Bose–Hubbard model on the zigzag chain at fixed chemical potential: moment bootstrap

Each site of the infinite zigzag chain (short bonds join i to i + 1, and long bonds i to i + 2) holds any number of bosons, n = b†b. A site has 2 short bonds and 2 long bonds.
H = −Σ_short (b_i†b_j + h.c.) − ½ Σ_long (b_i†b_j + h.c.) + 10 Σ n_i(n_i − 1) − 28 Σ n_i.
Bound e, the lowest energy per site over all particle numbers.

Bounds and proved ranges are rounded outwards (lower ends down, upper ends up). Gaps come from the rounded bounds.

For a first lower bound, dropping (b_i − b_j)†(b_i − b_j) ≥ 0 from every bond leaves 10n(n − 1) − 31n on each site. For n = 0, 1, 2, … this convex function starts 0, −31, −42, −33, −4, so e ≥ −42.

Trial states give the upper bounds −36.464 from a mean-field product with ⟨n⟩ = 1.99 and |⟨b⟩| = 0.89; −36.732 from a product of clusters of 4 sites; −36.766, −37.003, −37.021 and −37.022 from matrix-product states of bond dimension 2, 4, 8 and 12.

The bootstrap works with the moments of a large periodic lattice's ground state, which stays a ground state when averaged over the space group, complex conjugation and the global phase. Let 1 be a neighbour of site 0 across a short bond and 2 be a neighbour across a long bond, and average over the choices. Then
e = −28⟨n⟩ + 10⟨b†²b²⟩ − 2⟨b₀†b₁⟩ − ⟨b₀†b₂⟩.
Minimizing this under constraints that the ground state obeys gives a lower bound. For any operators O, the matrix ⟨O†O′⟩ is positive (positivity), and ⟨[H, O]⟩ = 0 (stationarity). As no O can lower the energy, the matrix G(O, O′) = ½⟨O†[H, O′] + O′†[H, O]⟩ is positive too (stability). For example,
G(b, b) = 28⟨n⟩ − 20⟨b†²b²⟩ + 2⟨b₀†b₁⟩ + ⟨b₀†b₂⟩
G(b†, b†) = −28 + 12⟨n⟩ + 20⟨b†²b²⟩ − 2⟨b₀†b₁⟩ − ⟨b₀†b₂⟩
G(n, n) = 2⟨b₀†b₁⟩ + ⟨b₀†b₂⟩
G(b², b²) = 36⟨b†²b²⟩ − 40⟨b†³b³⟩ + 4⟨b₀†²b₀b₁⟩ + 2⟨b₀†²b₀b₂⟩
G(b†b², b†b²) = 8⟨b†²b²⟩ − 32⟨b†³b³⟩ − 20⟨b†⁴b⁴⟩ + 4⟨b₀†²b₀b₁⟩ + 2⟨b₀†²b₀b₂⟩ + 2⟨b₀†³b₀²b₁⟩ + ⟨b₀†³b₀²b₂⟩
G(b†², b†²) = −72 + 96⟨n⟩ + 204⟨b†²b²⟩ + 40⟨b†³b³⟩ − 8⟨b₀†b₁⟩ − 4⟨b₀†b₂⟩ − 4⟨b₀†²b₀b₁⟩ − 2⟨b₀†²b₀b₂⟩
G(b, b†b²) = 8⟨b†²b²⟩ − 20⟨b†³b³⟩ + 2⟨b₀†²b₀b₁⟩ + ⟨b₀†²b₀b₂⟩

The first rung is positivity for the operators 1, b₀², b₀³, and b, b† and n on site 0 and its 4 neighbours. Later rungs add stationarity and stability, which grow with the moments in use, and these groups of operators with their adjoints (not counting any that the first rung has):
hops (8 operators): b_i†b_j, n_j on bonds at site 0
far (48 operators): b within seven steps
two-step (20 operators): b_i†b_k for two-step paths that contain site 0, other than the hops
cubics (42 operators): b_i, n_i b_i, n_i b_j, b_i†b_j² on the hops' bonds
pairs (17 operators): b_i², b_i b_j there
quartics (25 operators): b_i†²b_i², b_i†²b_i b_j, n_i n_j there
integers: ⟨O†(n₀ − m)(n₀ − m − 1)O′⟩ is positive, for m = 0…3 and O of degree 2 or less
Each dual certificate is checked in interval arithmetic. Its residual is controlled by a priori bounds ⟨b†ᵏbᵏ⟩ ≤ 2.6, 4.0, 4.4, 2.9, … for k = 1, 2, …, which follow from G(bᵏ, bᵏ) ≥ 0.

Each row keeps the earlier constraints. Where there was a choice, the first column shows the gap that each candidate would leave, and the best was taken. Gaps to −37.022 are relative to the size of the best trial state's hopping energy, which is 2.33.
gap if added | added | moments | largest matrix | e ≥ | gap | seconds (other candidates excluded)
– | first rung | 11 | 6 | −42.026 | 215% | 0.03
– | stationarity and stability | 17 | 6 | −42.026 | 215% | 0.03
hops 29%, far 215%, two-step 47%, cubics 79%, pairs 215%, quartics 91%, integers 214% | hops | 84 | 14 | −37.696 | 29% | 0.07
far 29%, two-step 23%, cubics 26%, pairs 27%, quartics 17%, integers 29% | quartics | 221 | 39 | −37.426 | 17% | 0.2
far 17%, two-step 14%, cubics 15%, pairs 17%, integers 17% | two-step | 407 | 59 | −37.338 | 14% | 0.3
far 13%, cubics 9.9%, pairs 14%, integers 13% | cubics | 589 | 59 | −37.252 | 9.9% | 0.7
far 7.7%, pairs 9.9%, integers 8.8% | far | 1170 | 59 | −37.202 | 7.7% | 4
pairs 7.7%, integers 6.8% | integers | 1191 | 59 | −37.181 | 6.8% | 6
– | pairs | 1191 | 59 | −37.181 | 6.8% | 6
The last rung has 175 stationarity equations. Its gap is 32% without stability, 23%* without quartics, 13% without cubics, 11% without two-step, 11% without hops, 8.8% without far, 7.8% without stationarity, 7.7% without integers and still 6.8% without pairs. An asterisk means that the solver stalled short of the optimum, and the entry is the best that was certified with those constraints or some of them.

Some optimal moments of the first and last rungs follow. They are uncertified, and quantities at an optimum use their unrounded values. Extremizing a moment on the last rung, with the energy held below the best trial state's, proves a range for it. A dash marks a first-rung moment that isn't in e, or a range that wasn't calculated.
moment | first rung | last rung | proved range
⟨n⟩ | 2.05 | 1.99 | 1.89 to 2.08
⟨b†²b²⟩ | 2.15 | 2.12 | 1.90 to 2.42
⟨b₀†b₁⟩ | 2.05 | 0.97 | 0.71 to 1.17
⟨b₀†b₂⟩ | 2.050 | 0.852 | –
⟨n₀n₁⟩ | – | 3.896 | –
⟨b†³b³⟩ | – | 0.462 | –
At the last optimum, G(b, b†b²)² ≤ G(b, b) G(b†b², b†b²) reads 12.0² ≤ 16.0 × 12.8. The bounds leave open whether the density is exactly 2. In all, −37.181 ≤ e ≤ −37.022. Fitted to the last rung's moments, the operator A ≈ b₀ − 1.21n₀b₀ + 0.096 Σ_short b_j − 0.0049 Σ_long b_j + 0.015n₀ Σ_short b_j + 0.0029n₀ Σ_long b_j + 0.038 Σ_short n_j b_j + 0.13 Σ_long n_j b_j has ⟨A†A⟩ = 0.086 before rounding, against 2.0 for its first term alone, so its square is a nearly tight constraint.

With stationarity, stability, hops, quartics and two-step added, at other chemical potentials:
coefficient of Σ n | e ≥ | trial state's e | ⟨n⟩
−18 | −19.56 | −19.29 | 1.23 to 1.65
−23 | −27.87 | −27.36 | 1.56 to 1.97
−33 | −47.82 | −47.22 | 1.98 to 2.43
−38 | −59.57 | −58.75 | 2.22 to 2.70